A ground-state bootstrap for a spin-½ chain with XXX, YY and Z terms

Each site n ∈ ℤ has a spin ½, with Pauli matrices Xₙ, Yₙ, Zₙ, and

H = Σₙ [−XₙXₙ₊₁Xₙ₊₂ + 0.25 YₙYₙ₊₁ + 0.5 Zₙ].

Without a trial state, bound ⟨ZₙZₙ₊₂⟩ and the energy per site, e, in every translation-invariant ground state.

Bounds are rounded outwards (lower ones down, upper ones up). Widths and percentages come from the printed bounds.

A ground state is stationary and no local operator A can lower its energy, so ⟨[H, A]⟩ = 0 and ⟨A†[H, A]⟩ ≥ 0. Here

[H, Xₙ] = 2i(0.5Yₙ − 0.25Yₙ₋₁Zₙ − 0.25ZₙYₙ₊₁),
[H, Yₙ] = 2i(−0.5Xₙ − Xₙ₋₂Xₙ₋₁Zₙ − Xₙ₋₁ZₙXₙ₊₁ − ZₙXₙ₊₁Xₙ₊₂),
[H, Zₙ] = 2i(0.25Yₙ₋₁Xₙ + 0.25XₙYₙ₊₁ + Xₙ₋₂Xₙ₋₁Yₙ + Xₙ₋₁YₙXₙ₊₁ + YₙXₙ₊₁Xₙ₊₂).

A semidefinite program over locally translation-invariant density matrices on four spins gives only ⟨ZₙZₙ₊₂⟩ ≥ −1. Each line adds one equation, or the real part of one inequality, rescaled and with its strings translated to the origin. It was picked for its gain and brevity, from up to 12 violated ones tried at that step. Its value at the previous optimum and the program's new bound follow.
- A = 2X₁ − iY₁: ⟨5Z₁ + 4Y₁Y₂ − 6X₁X₂X₃⟩ ≤ −4 (was 0.00), and now ⟨ZₙZₙ₊₂⟩ ≥ −0.834.
- A = 2X₁ − 2iY₁ + iY₁X₂: ⟨4X₁ − 10Z₁ − 8X₁X₂ + 2X₁Z₂ − 5Y₁Y₂ + 4Z₁X₂ − 8X₁X₃ + 30X₁X₂X₃ − 8X₁X₂X₃X₄⟩ ≥ 8 (was −0.22), and now ⟨ZₙZₙ₊₂⟩ ≥ −0.825.
- A = 3X₁ − iY₁: ⟨10Z₁ + 9Y₁Y₂ − 6X₁X₂X₃⟩ ≤ −6 (was −5.30), and now ⟨ZₙZₙ₊₂⟩ ≥ −0.801.
- A = 2X₂ − iY₂ + iY₁Z₂: ⟨13Z₁ + 2X₁X₂ − 4X₁Z₂ + 12Y₁Y₂ + 4Y₁Y₃ − 4Z₁X₃ − 20X₁X₂X₃ + Y₁Z₂Y₃ + 4X₁X₂Z₃X₄⟩ ≤ −12 (was −11.10), and now ⟨ZₙZₙ₊₂⟩ ≥ −0.792.

Starting afresh from ⟨ZₙZₙ₊₂⟩ ≤ 1:
- A = 2X₁ − iY₁: ⟨5Z₁ + 4Y₁Y₂ − 6X₁X₂X₃⟩ ≤ −4 (was 0.00), and still ⟨ZₙZₙ₊₂⟩ ≤ 1.
- A = X₁Y₂X₃: ⟨4Z₁ + X₁Z₃ + Z₁X₃ + 2X₁X₂X₃ − 2X₁Y₂Y₃ − 2Y₁Y₂X₃ + 4X₁Z₂X₄ + 4X₁Z₃X₄ + X₁Y₂Z₃Y₄ + Y₁Z₂Y₃X₄⟩ = 0 (was −3.37), and now ⟨ZₙZₙ₊₂⟩ ≤ 0.953.
- A = 2X₁ − iY₁ − X₂: ⟨13Z₁ − 2X₁X₂ − 4X₁Z₂ + 8Y₁Y₂ + 4Z₁Z₂ − 4Z₁X₃ − 12X₁X₂X₃ + Y₁Z₂Y₃ − 4X₁X₂Z₃X₄⟩ ≤ −8 (was −5.90), and now ⟨ZₙZₙ₊₂⟩ ≤ 0.944.
- A = 2X₂ − iY₂ + iY₁Z₂: ⟨13Z₁ + 2X₁X₂ − 4X₁Z₂ + 12Y₁Y₂ + 4Y₁Y₃ − 4Z₁X₃ − 20X₁X₂X₃ + Y₁Z₂Y₃ + 4X₁X₂Z₃X₄⟩ ≤ −12 (was −11.04), and now ⟨ZₙZₙ₊₂⟩ ≤ 0.941.

Starting afresh from e ≤ 1.095:
- A = 3X₁Y₂ − iY₁Y₂: ⟨20Z₁ + 9Y₁Y₂ + 6Z₁Z₂ − 58X₁X₂X₃ − 12Z₁X₂X₃X₄⟩ ≤ −6 (was 63.38), and now e ≤ 0.213.
- A = Z₂ + X₁X₂ − Z₁Z₂: ⟨5Z₁ − 2X₁X₂ + 8Y₁Y₂ + 4Z₁X₂ + 4X₁Z₃ + 4Y₁Y₃ − 20X₁X₂X₃ − Y₁Z₂Y₃ − 2Z₁Y₂Y₃ + 4X₁Z₂X₃X₄ + 8Z₁X₂X₃X₄⟩ ≤ 0 (was 22.49), and now e ≤ 0.084.
- A = 2X₁X₂ − iY₁X₂: ⟨10Z₁ + 5Y₁Y₂ + 4Z₁Z₂ − 6X₁X₂X₃ + 2Z₁Y₂Y₃⟩ ≤ −4 (was 3.78), and now e ≤ 0.026.

The state may be averaged over complex conjugation and over the Pauli strings that commute with H, which settles many equations. With the remaining ones that fit the window (for single strings A within it), and the inequalities of all A on k adjacent spins, the bounds are as follows. Widths are those of e, relative to the estimate |e| ≈ 1.06644 from the trial state below.

spins | k | equations | ⟨ZₙZₙ₊₂⟩ | e | width / |e| | time
3 | 1 | 1 | −0.973 to 1 | −1.251 to −0.392 | 81% | 0.04 s
4 | 2 | 6 | −0.571 to 0.908 | −1.084 to −0.445 | 60% | 0.1 s
5 | 3 | 28 | −0.207 to 0.579 | −1.080 to −0.554 | 49% | 1 s
6 | 3 | 120 | −0.127 to 0.496 | −1.080 to −0.570 | 48% | 24 s

A matrix-product state of bond dimension 32 has ⟨ZₙZₙ₊₂⟩ = 0.0592 and proves e ≤ −1.06644. On five spins:

conditions | ⟨ZₙZₙ₊₂⟩
equations only | −0.898 to 1
equations, k = 1 | −0.539 to 0.879
equations, k = 2 | −0.416 to 0.807
equations, k = 3 | −0.207 to 0.579
e ≤ −1.06644 only | −0.043 to 0.234
equations, k = 3, e ≤ −1.06644 | 0.027 to 0.133

The interval from commutators, of width 0.786, is 2.8 times wider than the one from the trial energy, of width 0.277. On five spins positivity alone gives e ≥ −1.080, and commutators add nothing to these digits. Without a trial state, the best bounds are −0.127 ≤ ⟨ZₙZₙ₊₂⟩ ≤ 0.496 and −1.080 ≤ e ≤ −0.570. They come from the first table's row for six spins. The programs' certificates are not printed.